Anharmonic zero-point energy of chlorofluorophosphine

In dimensionless normal coordinates q ∈ ℝ⁶, without rotational and Coriolis terms, model chlorofluorophosphine (SMILES FPCl) by H = Σωᵢ(pᵢ² + qᵢ²)/2 + V₃ + V₄ + 1.5Σqᵢ⁶, with pᵢ = −i∂ᵢ. In cm⁻¹, ω₁ = 2327 (P–H stretch), ω₂ = 974 (bend), ω₃ = 885 (bend), ω₄ = 814 (P–F stretch), ω₅ = 504 (P–Cl stretch) and ω₆ = 261 (bend), and

V₃ = −231q₁³ + 117q₁q₂² − 59q₁q₂q₄ + 170q₁q₃² − 37q₁q₃q₅ − 26q₂³ − 25q₂²q₄ − 28q₂q₃q₆ − 20q₃³ − 30q₃²q₅ − 47q₄³ − 24q₅³ − 6.5q₆³,
V₄ = 29q₁⁴ − 72q₁²q₂² + 23q₁²q₂q₄ − 87q₁²q₃² − 2.1(q₁²q₄² + q₄²q₅²) − 0.67q₁²q₅² + 4.9q₂⁴ + 8q₂²q₃² + 0.79q₂²q₄² − 3q₂²q₆² + 8.5q₃⁴ + 0.75q₃²q₅² − 0.73q₃²q₆² + 3.6q₄⁴ − 4.8q₄²q₆² + 1.4q₅⁴ + 0.37q₆⁴.

These are the leading terms, rounded, of a fit to B3LYP/def2-TZVPP gradients, and the sextic wall is added by hand. Bound the lowest eigenvalue E. All claims are about this model, not about experiment.

Bounds, including any figure marked "at least", are rounded outwards (lower ones down, upper ones up), and the threshold for t is rounded up. Widths and percentages come from the printed numbers.

The wall is needed. Without it, the potential along q = t(1, 1, 0, 0, 0, 0) is 1650.5t² − 140t³ − 38.1t⁴, negative beyond t = 5.00, so a wave packet moved out there has arbitrarily low energy.

The harmonic ground state has energy 2882.5, plus ¾(29 + 4.9 + 8.5 + 3.6 + 1.4 + 0.37) + ¼(−72 − 87 − 4.2 − 0.67 + 8 + 0.79 − 3 + 0.75 − 0.73 − 4.8) = −4.8875 from V₄ and 16.875 from the wall. So E ≤ 2894.4875. At second order, V₃'s mean slopes lower this by 203²/4654 + 39²/1948 + 30²/1770 + 83²/1628 + 51²/1008 + 9.75²/522 = 17.14, and its three-quantum states by 9.94 (5.73 from q₁³). The result, 2867.41, is no bound.

For polynomials Wᵢ(q), ‖(∂ᵢ + Wᵢ)ψ‖² ≥ 0 says that pᵢ² ≥ ∂ᵢWᵢ − Wᵢ². So E ≥ L if the potential plus Σωᵢ(∂ᵢWᵢ − Wᵢ²)/2 − L is a sum of squares. A semidefinite program finds W and a Gram matrix of size 84, which are then made exact and checked. The slack is the distance from L to the best upper bound, 2867.91, relative to the 26.6 by which the harmonic state lies above that.

terms in Wᵢ | coefficients | L | slack | time
linear | 42 | 2074.9 | 2980% | 2.8 s
linear, and qᵢ², qᵢ³ | 54 | 2598.1 | 1010% | 2.7 s
any quadratic (without qᵢ³) | 168 | 2416.3 | 1700% | 3.9 s
cubic in qᵢ and one other mode | 204 | 2829.3 | 145% | 3.9 s
any cubic | 504 | 2859.2 | 33% | 18 s

Ritz's method gives E ≤ 2877.46 with up to 2 quanta (28 states), 2868.08 with up to 4 quanta (210 states), 2867.94 with up to 6 quanta (924 states) and 2867.91 with up to 10 quanta (8008 states).

The last certificate's largest terms are

W₁ ≈ 0.989q₁ − 0.098q₁² − 0.068 + 0.034q₃²
W₂ ≈ 0.997q₂ + 0.063q₁q₂ − 0.039q₁²q₂ − 0.027
W₃ ≈ 0.992q₃ + 0.101q₁q₃ − 0.046q₁²q₃ − 0.024q₃q₅
W₄ ≈ 1.003q₄ − 0.066 − 0.056q₄² − 0.019q₁q₂
W₅ ≈ 1.007q₅ − 0.069 − 0.046q₅² − 0.016q₃²
W₆ ≈ 1.008q₆ − 0.025q₂q₃ − 0.024 − 0.024q₆²

To first order, −231q₁³ calls for 3·(−231)/6981 = −0.099 as the coefficient of q₁² in W₁; the optimum has −0.098. The dual program is a relaxation: it minimizes the energy over moments of q that obey just these inequalities. The next table gives the fall in L when one Wᵢ alone is kept linear, and uncertified moments for linear W / cubic W / the best Ritz state.

mode | loss | ⟨q⟩ | ⟨q²⟩ | ⟨q⁴⟩
1 (2327) | 180 | −0.070 / 0.090 / 0.087 | 0.732 / 0.532 / 0.525 | 9.52 / 0.82 / 0.84
2 (974) | 13 | 0.027 / 0.040 / 0.039 | 0.842 / 0.509 / 0.504 | 10.54 / 0.78 / 0.76
3 (885) | 10 | 0.041 / 0.034 / 0.033 | 0.836 / 0.506 / 0.501 | 12.57 / 0.78 / 0.75
4 (814) | 26 | 0.028 / 0.099 / 0.096 | 0.627 / 0.512 / 0.506 | 3.33 / 0.78 / 0.77
5 (504) | 11 | 0.040 / 0.097 / 0.093 | 0.539 / 0.506 / 0.498 | 2.00 / 0.77 / 0.74
6 (261) | 3.0 | 0.001 / 0.035 / 0.032 | 0.526 / 0.491 / 0.483 | 2.05 / 0.72 / 0.68

Of the first row's slack, the second row (one-mode terms) removes 66%, and the fourth (those and pairs of modes) 95%. For this model of chlorofluorophosphine, 2859.2 ≤ E ≤ 2867.91, a width of 0.30% of E. The harmonic value 2882.5 is too high by at least 14, and the second-order one is not excluded. With the wall raised from 1.5, the same methods give [2879, 2899] (width 20) at 4.5 and [2941, 2984] (width 43) at 15.

Gaps and ratios use the printed bounds unless stated. Intermediate decimals and uncertified values are each rounded from full precision. The final lower bound is the row 'any cubic', and needs its whole certificate, not just the terms printed.